Choosing N-representability conditions beyond P, Q and G: 9 electrons in 7 orbitals of the radical C[As]F with its C–As bond stretched to 4.50 Å

The radical CH₃AsF (SMILES C[As]F), with its C–As bond stretched from 1.96 to 4.50 Å. Bond lengths in Å: As–F 1.81. We keep 9 electrons in 7 delocalized ROHF/def2-SVP orbitals of the doublet, named by their main parts, and freeze the other 42. Filled in the mean field: 1 = σ(As–F) + s(As), 2 = σ(As–F) − s(As), 3 = p(F), 4 = σ(C–As). Half filled: 5 = p(As). Empty: 6 = σ*(C–As), 7 = σ*(As–F).

H = Σ h_pq E_pq + ½ Σ (pq|rs)(E_pq E_rs − δ_qr E_ps), where E_pq = a_p†a_q + b_p†b_q, and a and b annihilate up and down electrons. Our bounds are for this finite model, defined by these rounded integrals, with h_pq = h_qp, (pq|rs) = (qp|rs) = (rs|pq) and all others zero. Repulsion integrals under 8 were replaced by their mean field. All energies are in millihartree.
h11 = −4490, h22 = −3187, h33 = −3988, h44 = −2034, h55 = −2683, h66 = −1969, h77 = −2966, h12 = −394, h17 = 270, h24 = −11, h26 = −12, h27 = 420, h35 = 154, h46 = 593
(11|11) = 763, (11|22) = 377, (11|33) = 673, (11|44) = 220, (11|55) = 329, (11|66) = 219, (11|77) = 482, (22|22) = 438, (22|33) = 311, (22|44) = 255, (22|55) = 386, (22|66) = 243, (22|77) = 376, (33|33) = 848, (33|44) = 184, (33|55) = 274, (33|66) = 189, (33|77) = 420, (44|44) = 285, (44|55) = 238, (44|66) = 301, (44|77) = 230, (55|55) = 396, (55|66) = 226, (55|77) = 339, (66|66) = 336, (66|77) = 222, (77|77) = 401
(12|12) = 84, (13|13) = 63, (14|14) = 9, (15|15) = 17, (16|16) = 9, (17|17) = 102, (23|23) = 11, (24|24) = 37, (25|25) = 75, (26|26) = 33, (27|27) = 75, (35|35) = 24, (37|37) = 16, (45|45) = 11, (46|46) = 159, (47|47) = 11, (56|56) = 10, (57|57) = 21, (67|67) = 11
(11|12) = 154, (11|17) = −109, (11|27) = −135, (11|35) = −53, (11|46) = −94, (22|12) = −21, (22|24) = 11, (22|27) = 21, (22|35) = 8, (22|46) = −120, (33|12) = 165, (33|17) = −148, (33|27) = −132, (33|35) = −103, (33|46) = −66, (44|12) = −21, (44|17) = 19, (44|24) = −8, (44|35) = 9, (44|46) = 27, (55|12) = −35, (55|17) = 30, (55|24) = 8, (55|35) = 20, (55|46) = −106, (66|12) = −15, (66|17) = 14, (66|24) = −10, (66|46) = 66, (77|12) = 36, (77|17) = −22, (77|27) = −38, (77|35) = −12, (77|46) = −100
(12|17) = −76, (12|27) = −53, (12|35) = −34, (12|46) = 16, (13|23) = 23, (13|25) = −16, (13|37) = −19, (13|57) = 15, (14|16) = −8, (14|24) = −15, (14|26) = 15, (15|25) = −30, (15|37) = 9, (15|57) = 10, (16|24) = 14, (16|26) = −13, (17|27) = 28, (17|35) = 37, (17|46) = −15, (23|37) = −11, (24|26) = −34, (24|46) = −12, (25|57) = −8, (27|35) = 19, (45|56) = −11, (47|67) = −10

How cheaply can we bound the energy E of the lowest doublet to within 0.4? The variational 2-RDM (two-electron reduced density matrix) lower bound, or bootstrap, is a semidefinite program. Its unknowns are the one- and two-body moments (expectation values), and it minimizes ⟨H⟩ under conditions that the true state meets. The moments that it finds, the minimizer, need not be those of any state. They can be taken real, and averaged over spin rotations and the changes of orbitals' signs that leave H unchanged. For an open shell, averaging over rotations makes the program smaller but the bound weaker. We start with the sum rules ⟨N⟩ = 9, ⟨E_pq N⟩ = 9⟨E_pq⟩ and ⟨S²⟩ = ¾, and with ⟨O†O⟩ ≥ 0 for every O that removes two electrons (the P condition), adds two (Q) or moves one (G). At each step we try further conditions, going on to larger ones, up to a limit, if none gains much. We shortlist them by their results, and from that list keep the cheapest that meets the target, or else the cheapest that gains at least half as much as the best.

For orbital 1, say, α1 = a1†a1, β1 = b1†b1, α1′ = 1 − α1, n1 = E11, m1 = 2 − n1, q1 = n1 − 1, S1 is its spin, and z1, s1 and d1 project on zero, single and double occupation. A configuration lists the number of electrons in each orbital. The upper bound comes from a truncated configuration-interaction (CI) trial state, here multireference CISD (up to two electrons moved from 2222100, 2220120 or 2221110), at −17880.823. Its main configurations, with their weights rounded down, are 2222100 52.6%, 2220120 25.2%, 2221110 20.7%, 2022102 0.21%, 0222102 0.13%, 2020122 0.10%. We build several such states with the help of full CI, which is affordable here, and pick one with a small error. Full CI also guides the search, by showing how much is left to gain. Numbers are computed in floating point unless they are called proved. Proved bounds are rounded outwards. Unproved energies and gains can be off by 1 in their last digit, as we round them so that they add up. Working uses the printed numbers, an expectation value given without working uses the unrounded moments, and a 0 may be a small number rounded.

Step 1. P, Q and G give −17884.303, which leaves a gap of 3.480. We show a few of the moments, rounded, in units of 10⁻⁴. We mostly pick ones that differ a lot from the trial state's, or that a test below depends on.
moment | meaning | trial state | minimizer
d7 | σ*(As–F) doubly occupied | 77 | 100
z2 | orbital 2 empty | 42 | 66
S2·S5 | spin correlation of orbital 2 and p(As) | −1 | 28
S4·S5 | spin correlation of σ(C–As) and p(As) | −681 | −111
S5·S6 | spin correlation of p(As) and σ*(C–As) | −1339 | −600
E64² | a pair from σ(C–As) to σ*(C–As) | −7386 | −8622
E72² | a pair from orbital 2 to σ*(As–F) | −1276 | −1540
Against the trial state, the minimizer changes the terms of H that move no electrons by +21.79. Among the others, it saves most on moving a pair from σ(C–As) to σ*(C–As) (−19.64).

To find the numbered tests, we scan thousands of simple inequalities at the minimizer, and pick a few that it breaks, favouring short ones with a large estimated gain.

(1) X = β2′ + β5 + α7 − α2′ − β7 takes integer values, so X(X − 1) ≥ 0.
⟨½X(X − 1)⟩ = ⟨α2′ + β7 − α2′β2′ − α2′β5 + β2′β5 − α2′α7 + β2′α7 + α2′β7 − β2′β7 + β5α7 − β5β7 − α7β7⟩ = 78 + 116 − 66 − 50 + 32 − 76 + 68 + 68 − 76 + 53 − 63 − 100 = −16, which is impossible. The trial state gives 19.3.

Erdahl's T2 condition is ⟨O†O + OO†⟩ ≥ 0 for any sum O of products of a creator followed by two annihilators. The three-body terms cancel.
(2) This tests the amplitude for moving an electron from σ(C–As) to σ*(C–As) with the T2 operators u = a5†a4a6, v = b5†a4b4 and w = b5†a6b6, writing (u,v) for ⟨u†v + vu†⟩.
(u,u) = ⟨α4α5′α6 + α4′α5α6′⟩ = ⟨α6 + α4′α5 − α4′α6 − α5α6⟩ = 3391 + 1757 − 3153 − 1523 = 472
(v,v) = ⟨α4β4β5′ + α4′β4′β5⟩ = ⟨1 − α4′ − β4′ − β5 + α4′β4′ + α4′β5 + β4′β5⟩ = 10000 − 3382 − 3382 − 5037 + 2988 + 1683 + 1757 = 4627
(w,w) = ⟨β5′α6β6 + β5α6′β6′⟩ = ⟨β5 − β5α6 − β5β6 + α6β6⟩ = 5037 − 1924 − 1523 + 3004 = 4594
(u,v) = ⟨a6†b5†b4a5⟩ = 1793
(u,w) = ⟨−a5†b6†b5a4⟩ = −1793
(v,w) = ⟨a6†b6†b4a4⟩ = −4311
For O = 4u − v + w, (O,O) = 16(472) + 4627 + 4594 − 8(1793) + 8(−1793) − 2(−4311) = −3293, which is impossible. The trial state gives 704.

(3) The spin of p(As) can couple to orbital 2 only while that holds one electron, and S2·S5 is −¾ in a singlet and ¼ in a triplet. So S2·S5 ≤ ¼ s2.
⟨¼ s2 − S2·S5⟩ = ¼(23) − 28 = −22.25, which is impossible. The trial state gives 7.5.

T1 is like T2, but for products of three annihilators. T2′ extends T2 by letting each of its two squares add its own single annihilators, on any of the same orbitals, to O. Braces limit O to some orbitals. Three sets in braces give the orbitals for each of O's three factors. Doublet or quartet limits O to that spin. We can ask that a few orbitals have a positive reduced density matrix, with only the electron numbers and spins that the other orbitals can complete. Its higher moments are new unknowns, shared with any other condition on those orbitals.
A condition's cost is its number of Lagrange multipliers: one for an equation or inequality, and r(r + 1)/2 for each spin block with r rows, which makes 3724 for P, Q and G. Its least eigenvalue is that of its matrix at the current minimizer, in the moments' units, with a row for each distinct product of operators. Its gain is the rise in the bound when we add it and solve again. A density matrix has a row for each allowed state. Higher moments are chosen to make the least eigenvalue as large as possible, even where kept conditions share them.
To search for good orbitals for a type of condition, we estimate the gains of many choices, solve with up to three of the most promising, and list the best. Other candidates may just take the orbitals of a numbered test. In all we solve with 15 conditions, and list 9.
condition | cost | least eigenvalue | gain
(2) with any coefficients | 6 | −231 | 0.262
density matrix of {2,5} | 15 | −11 | 0.094
T2′ on {2,5} | 81 | −26 | 0.074
density matrix of {4,5,6} | 104 | −43 | 0.369
(1) for every choice of orbitals | 105 | – | 0.045
quartet T1 on {1,2,4,5,6,7} | 210 | −6.4 | 0.024
T2′ on {5,6}†{4,5}{4,6} | 231 | −444 | 0.312
T2 on {4,5,6}†{4,5}{5,6} | 276 | −551 | 0.286
density matrices of {1,2,5}, {2,5,7} and {4,5,6} | 312 | −43 | 0.731
We keep the density matrix of {4,5,6}, and the gap falls to 3.111.

Step 2.
moment | meaning | trial state | minimizer
z2 | orbital 2 empty | 42 | 66
n6n7 | electrons in σ*(C–As) times electrons in σ*(As–F) | 137 | 378
S2·S5 | spin correlation of orbital 2 and p(As) | −1 | 26
S4·S7 | spin correlation of σ(C–As) and σ*(As–F) | 0 | 43
E72² | a pair from orbital 2 to σ*(As–F) | −1276 | −1548

(4) W = S2·S4 − 3 S2·S5 vanishes unless orbital 2 has an unpaired electron. If only orbital 4 has one too, W ≥ −¾, and if only 5 has, W ≥ −¾. If both have, W is −½ in the quartet and ½ ± ½√13 in the doublets. So, rounding down, W ≥ −(11/8) s2.
⟨(11/8) s2 + S2·S4 − 3 S2·S5⟩ = (11/8)(25) + (−24) − 3(26) ≈ −68, which is impossible. The trial state gives 37.

(5) X = α4′ + β4′ + α7 − α6 − β6 takes integer values, so X(X − 1) ≥ 0.
⟨½X(X − 1)⟩ = ⟨α6 + β6 + α4′β4′ − α4′α6 − β4′α6 − α4′β6 − β4′β6 + α4′α7 + β4′α7 + α6β6 − α6α7 − β6α7⟩ = 3577 + 3577 + 2558 − 2921 − 3204 − 3204 − 2921 + 54 + 82 + 2567 − 92 − 97 = −24, which is impossible. The trial state gives 4.7.

(6) The spin of σ(C–As) can couple to σ*(As–F) only while that holds one electron. So S4·S7 ≤ ¼ s7.
⟨¼ s7 − S4·S7⟩ = ¼(33) − 43 ≈ −35, which is impossible. The trial state gives 8.2.

We solve with 16 conditions, and list 10.
condition | cost | least eigenvalue | gain
density matrix of {4,7} | 15 | −17 | 0.017
T2′ on {2,5} | 81 | −23 | 0.056
density matrix of {4,6,7} | 104 | −5.1 | 0.255
density matrix of {2,4,5} | 104 | −2.7 | 0.097
(5) for every choice of orbitals | 105 | – | 0.033
quartet T1 on {1,2,4,5,6,7} | 210 | −12 | 0.026
(4) for every choice of orbitals | 210 | – | 0.094
T2 on {2,7}†{2,6}{4,5,6} | 308 | −29 | 0.248
density matrices of {1,2,5}, {2,4,6} and {2,5,7} | 312 | −3.2 | 0.611
density matrices of {1,2,5}, {2,5,7} and {4,5,6} | 312 | −3.2 | 0.362
We keep the density matrices of {1,2,5}, {2,4,6} and {2,5,7}, and the gap falls to 2.500.

Step 3.
moment | meaning | trial state | minimizer
n6n7 | electrons in σ*(C–As) times electrons in σ*(As–F) | 137 | 335
S4·S7 | spin correlation of σ(C–As) and σ*(As–F) | 0 | 38
E53 | an electron from p(F) to p(As) | 454 | 485
E72² | a pair from orbital 2 to σ*(As–F) | −1276 | −1444
E74E67 | electrons from σ(C–As) to σ*(As–F) and from σ*(As–F) to σ*(C–As) | 5 | 48

(7) This tests the spins and occupations of σ(C–As) and σ*(As–F) with the T2 operators u = b7†b4a7, v = b7†b6a7, w = α7a4 and x = β7a4.
(u,u) = ⟨β4α7β7′ + β4′α7′β7⟩ = ⟨α7 − β4′α7 + β4′β7 − α7β7⟩ = 109 − 77 + 52 − 92 = −8, which is already impossible
(v,v) = ⟨β6α7β7′ + β6′α7′β7⟩ = ⟨β7 + β6α7 − β6β7 − α7β7⟩ = 109 + 84 − 83 − 92 = 18
(w,w) = ⟨α4α7 + α4′α7⟩ = ⟨α7⟩ = 109
(x,x) = ⟨α4β7 + α4′β7⟩ = ⟨β7⟩ = 109
(u,v) = ⟨b6†b4α7 − b6†b4β7⟩ = 1 − (−11) = 12
(u,w) = ⟨−a4†b7†b4a7⟩ = 25
(u,x) = ⟨a4†b7†b4a7⟩ = −25
(v,w) = ⟨−a7†b6†b7a4⟩ = −13
(v,x) = ⟨a7†b6†b7a4⟩ = 13
(w,x) = ⟨α7β7⟩ = 92
For O = 2u − v − w + x, (O,O) = 4(−8) + 18 + 109 + 109 − 4(12) − 4(25) + 4(−25) + 2(−13) − 2(13) − 2(92) = −280, which is impossible. The trial state gives 94.

We solve with 25 conditions, and list 12.
condition | cost | least eigenvalue | gain
(7) with any coefficients | 10 | −41 | 0.074
quartet T1 on {1,2,4,6,7} | 55 | −4.6 | 0.023
T2′ on {4,7} | 81 | −35 | 0.019
T2 on {7}†{2,4,6}{4,6,7} | 126 | −46 | 0.182
(7) for every choice of orbitals | 210 | – | 0.050
T1 on {2,3,4,6} | 220 | −8.1 | 0.092
density matrices of {1,2,5}, {2,5,7} and {4,5,6} | 312 | 0 | 0.000
quartet T2 on {1,2,7}†{1,4,6,7}{2,4,6,7} | 465 | −10 | 0.098
T2′ on {2,7}†{4,6}{2,4,6,7} | 583 | −47 | 0.231
T2′ on {4,6,7} | 606 | −53 | 0.157
T1 on {1,2,4,6,7} | 875 | −45 | 0.263
density matrices of {1,2,3,7} and {1,2,5,7} | 1694 | −0.48 | 0.689
The last addition has cut the gain of the density matrices of {1,2,5}, {2,5,7} and {4,5,6} from 0.362 to 0.000. We keep the density matrices of {1,2,3,7} and {1,2,5,7}, and the gap falls to 1.811.

Step 4.
moment | meaning | trial state | minimizer
S4·S7 | spin correlation of σ(C–As) and σ*(As–F) | 0 | 39
S6·S7 | spin correlation of σ*(C–As) and σ*(As–F) | −2 | 26
E53 | an electron from p(F) to p(As) | 454 | 496
E64² | a pair from σ(C–As) to σ*(C–As) | −7386 | −7444
E74E67 | electrons from σ(C–As) to σ*(As–F) and from σ*(As–F) to σ*(C–As) | 5 | 32
Against the trial state, the minimizer changes the terms of H that move no electrons by +4.23. Among the others, it saves most on moving an electron from p(F) to p(As) (−0.93), then a pair from σ(C–As) to σ*(C–As) (−0.92), then a pair from orbital 2 to σ*(As–F) (−0.74).

(8) This tests the amplitude for moving an electron from σ(C–As) to σ*(C–As) with the T2 operators u = b7†b4a7, v = b7†b6a7, w = α7a4 and x = β7a4.
(u,u) = ⟨β4α7β7′ + β4′α7′β7⟩ = ⟨α7 − β4′α7 + β4′β7 − α7β7⟩ = 111 − 74 + 48 − 90 = −5, which is already impossible
(v,v) = ⟨β6α7β7′ + β6′α7′β7⟩ = ⟨β7 + β6α7 − β6β7 − α7β7⟩ = 111 + 61 − 78 − 90 = 4
(w,w) = ⟨α4α7 + α4′α7⟩ = ⟨α7⟩ = 111
(x,x) = ⟨α4β7 + α4′β7⟩ = ⟨β7⟩ = 111
(u,v) = ⟨b6†b4α7 − b6†b4β7⟩ = 6 − (−5) = 11
(u,w) = ⟨−a4†b7†b4a7⟩ = 26
(u,x) = ⟨a4†b7†b4a7⟩ = −26
(v,w) = ⟨−a7†b6†b7a4⟩ = −11
(v,x) = ⟨a7†b6†b7a4⟩ = 11
(w,x) = ⟨α7β7⟩ = 90
For O = u − v − w + x, (O,O) = −5 + 4 + 111 + 111 − 2(11) − 2(26) + 2(−26) + 2(−11) − 2(11) − 2(90) = −129, which is impossible. The trial state gives 50.

We solve with 16 conditions, and list 11.
condition | cost | least eigenvalue | gain
(8) with any coefficients | 10 | −39 | 0.091
T2′ on {7}†{2,4,6}{4,6,7} | 274 | −48 | 0.193
density matrices of {1,4,7}, {2,4,7} and {4,6,7} | 312 | −5.1 | 0.258
T2 on {2,7}†{4,6}{2,4,6,7} | 355 | −49 | 0.217
density matrices of {1,4,7}, {2,4,7}, {4,5,7} and {4,6,7} | 416 | −5.1 | 0.258
T2′ on {4,6,7} | 606 | −50 | 0.175
T1 on {1,2,4,6,7} | 875 | −42 | 0.228
T1 on {1,2,3,4,6,7} | 2695 | −42 | 0.359
all of T1 | 6958 | −42 | 0.498
quartet T2 on {1,2,3,4,5,6}†{1,3,4,5,6,7}{2,3,4,5,6,7} | 8001 | −21 | 0.252
T2′ on {1,2,4,6,7} | 10455 | −56 | 0.588
We keep T1 on {1,2,3,4,6,7}, and the gap falls to 1.452.

Step 5.
moment | meaning | trial state | minimizer
n6n7 | electrons in σ*(C–As) times electrons in σ*(As–F) | 137 | 231
S6·S7 | spin correlation of σ*(C–As) and σ*(As–F) | −2 | 18
E53 | an electron from p(F) to p(As) | 454 | 476
E42q5 | an electron from orbital 2 to σ(C–As), times excess electrons in p(As) | 0 | −19
E53m4 | an electron from p(F) to p(As), times holes in σ(C–As) | 423 | 743

(9) This tests the amplitude for moving an electron from p(F) to p(As) with the T2 operators u = b4†a5b5, v = b2†a5b5, w = b4†a3b5 and x = b4†b3a5.
(u,u) = ⟨β4′α5β5 + β4α5′β5′⟩ = ⟨1 − β4′ − α5 − β5 + β4′α5 + β4′β5 + α5β5⟩ = 26
(v,v) = ⟨β2′α5β5 + β2α5′β5′⟩ = ⟨1 − β2′ − α5 − β5 + β2′α5 + β2′β5 + α5β5⟩ = 14
(w,w) = ⟨α3β4′β5 + α3′β4β5′⟩ = ⟨α3′ − α3′β4′ − α3′β5 + β4′β5⟩ = 2014
(x,x) = ⟨β3β4′α5 + β3′β4α5′⟩ = ⟨β3′ − β3′β4′ − β3′α5 + β4′α5⟩ = 1579
(u,v) = ⟨b4†b2 − b4†b2α5 − b4†b2β5⟩ = 10
(u,w) = ⟨−a5†a3 + a5†a3β4′ + a5†a3β5⟩ = 195
(u,x) = ⟨b5†b3 − b5†b3β4′ − b5†b3α5⟩ = −163
(v,w) = ⟨−a5†b4†b2a3⟩ = −3
(v,x) = ⟨b4†b5†b3b2⟩ = −1
(w,x) = ⟨−a3†b5†b3a5⟩ = −9
For O = 10u − 4v − w + x, (O,O) = 100(26) + 16(14) + 2014 + 1579 − 80(10) − 20(195) + 20(−163) + 8(−3) − 8(−1) − 2(−9) = −1541, which is impossible. The trial state gives 1577.

Three-positivity is ⟨O†O⟩ ≥ 0 for every O with terms of degree one and three, with the three-body moments as new unknowns.
We solve with 11 conditions, and list 9.
condition | cost | least eigenvalue | gain
(9) with any coefficients | 10 | −13 | 0.011
density matrices of {1,6,7}, {3,4,5}, {3,4,6} and {4,6,7} | 416 | −1.6 | 0.143
quartet T1 | 630 | 0 | 0.000
density matrix of {2,3,4,5} | 847 | −0.45 | 0.118
density matrix of {3,4,5,6} | 847 | −0.95 | 0.324
three-positivity on {3,4,5,6} | 5732 | −25 | 0.300
all of T1 | 6958 | −20 | 0.139
T2′ on {1,2,4,6,7} | 10455 | −25 | 0.291
T2 on {1,2,3,6,7}†{1,3,4,5,6}{2,3,4,5,6,7} | 29360 | −20 | 0.396
We keep the density matrix of {3,4,5,6}, and the gap falls to 1.128.

Step 6.
moment | meaning | trial state | minimizer
n6n7 | electrons in σ*(C–As) times electrons in σ*(As–F) | 137 | 216
S1·S4 | spin correlation of orbital 1 and σ(C–As) | 0 | −12
S3·S4 | spin correlation of p(F) and σ(C–As) | −3 | −15
E53 | an electron from p(F) to p(As) | 454 | 480
E71E53 | electrons from orbital 1 to σ*(As–F) and from p(F) to p(As) | −437 | −500

We solve with 5 conditions, and list 4.
condition | cost | least eigenvalue | gain
quartet T1 | 630 | 1.1 | 0.000
T2 on {1,2,7}†{1,4,6}{2,4,6,7} | 2208 | −13 | 0.146
three-positivity on {1,2,4,6} | 5732 | −8.0 | 0.131
T2 on {1,2,3,6,7}†{1,3,4,5,6}{2,3,4,5,6,7} | 29360 | −14 | 0.348
We keep T2 on {1,2,3,6,7}†{1,3,4,5,6}{2,3,4,5,6,7}, and the gap falls to 0.780.

Step 7.
moment | meaning | trial state | minimizer
s5 | p(As) singly occupied | 9957 | 9939
n6n7 | electrons in σ*(C–As) times electrons in σ*(As–F) | 137 | 198
S3·S4 | spin correlation of p(F) and σ(C–As) | −3 | −13
E53 | an electron from p(F) to p(As) | 454 | 469
E71E53 | electrons from orbital 1 to σ*(As–F) and from p(F) to p(As) | −437 | −487
Against the trial state, the minimizer changes the terms of H that move no electrons by +1.19. Among the others, it saves most on moving an electron from p(F) to p(As) (−0.45), then two electrons from orbital 1 and p(F) to p(As) and σ*(As–F) (−0.40), then an electron from orbital 1 to σ*(As–F) (−0.37).

condition | cost | least eigenvalue | gain
density matrices of {1,2,4}, {1,2,6}, {1,3,4} and {1,3,5} | 416 | −0.04 | 0.017
T2 on {1,2,7}†{1,4,6}{2,4,6,7} | 2208 | 0.28 | 0.000
T2 on {1,2,3,5,6,7}†{1,2,5}{1,3,4,5,7} | 14874 | −4.0 | 0.050
T2′ on {1,2,3,4,5,7} | 30201 | −13 | 0.246
We keep T2′ on {1,2,3,4,5,7}, and the gap falls to 0.534.

Step 8.
moment | meaning | trial state | minimizer
n7 | electrons in σ*(As–F) | 185 | 198
m4n7 | holes in σ(C–As) times electrons in σ*(As–F) | 137 | 171
n6n7 | electrons in σ*(C–As) times electrons in σ*(As–F) | 137 | 171
E71 | an electron from orbital 1 to σ*(As–F) | 288 | 283
E71E53 | electrons from orbital 1 to σ*(As–F) and from p(F) to p(As) | −437 | −475

condition | cost | least eigenvalue | gain
density matrices of {1,2,4}, {1,2,6}, {1,3,4} and {1,3,5} | 416 | −0.01 | 0.007
quartet T1 | 630 | 1.4 | 0.000
all of T1 | 6958 | −0.53 | 0.004
T2′ on {1,2,3,4,5,6}†{4,6}{1,2,3,4,5,6} | 10263 | −44 | 0.061
T2 on {1,2,3,5,6,7}†{1,2,5}{1,3,4,5,7} | 14874 | 0.08 | 0.000
T2′ on {2,3,4,5,6,7}†{1,4,5,6}{1,2,3,4,5,6,7} | 38271 | −47 | 0.069
all of T2′ | 74781 | −57 | 0.207
We keep all of T2′, and the gap falls to 0.327.

These eight additions cost 139994, and meet the target. Leaving out each addition in turn would lose 0.000, 0.019, 0.003, 0.001, 0.071, 0.000, 0.000 and 0.207. So T2′ on {1,2,3,4,5,7}, the costliest that the target can spare, could now be dropped, which would save 30201 and leave a gap of 0.327. For comparison, P, Q and G would leave 2.134 with all of T1 at a cost of 6958, or 0.428 with all of T2′ at a cost of 74781.

For the member of the multiplet with Sz = S, which S₊ annihilates, instead of the average over rotations, P, Q and G alone would cost 10675 and leave an energy gap of 2.242.

For the conditions that we kept, the Lagrange multipliers write H as a constant plus terms with nonnegative expectation values (a sum-of-squares certificate, too long to print). Rounding them and the trial state, checking in exact arithmetic and rounding the result outwards proves −17881.150 ≤ E ≤ −17880.822.
Evaluating the certificate in the trial state shows where the remaining gap is, rounded so as to add up: 0.058 in Q, 0.002 in G, 0.003 in the density matrices of {1,2,5}, {2,4,6} and {2,5,7}, 0.013 in the density matrices of {1,2,3,7} and {1,2,5,7}, 0.002 in T1 on {1,2,3,4,6,7}, 0.006 in the density matrix of {3,4,5,6} and 0.243 in all of T2′. The other conditions have under 0.001 each. Full CI gives −17881.051, so 0.228 of the gap is the trial state's own error.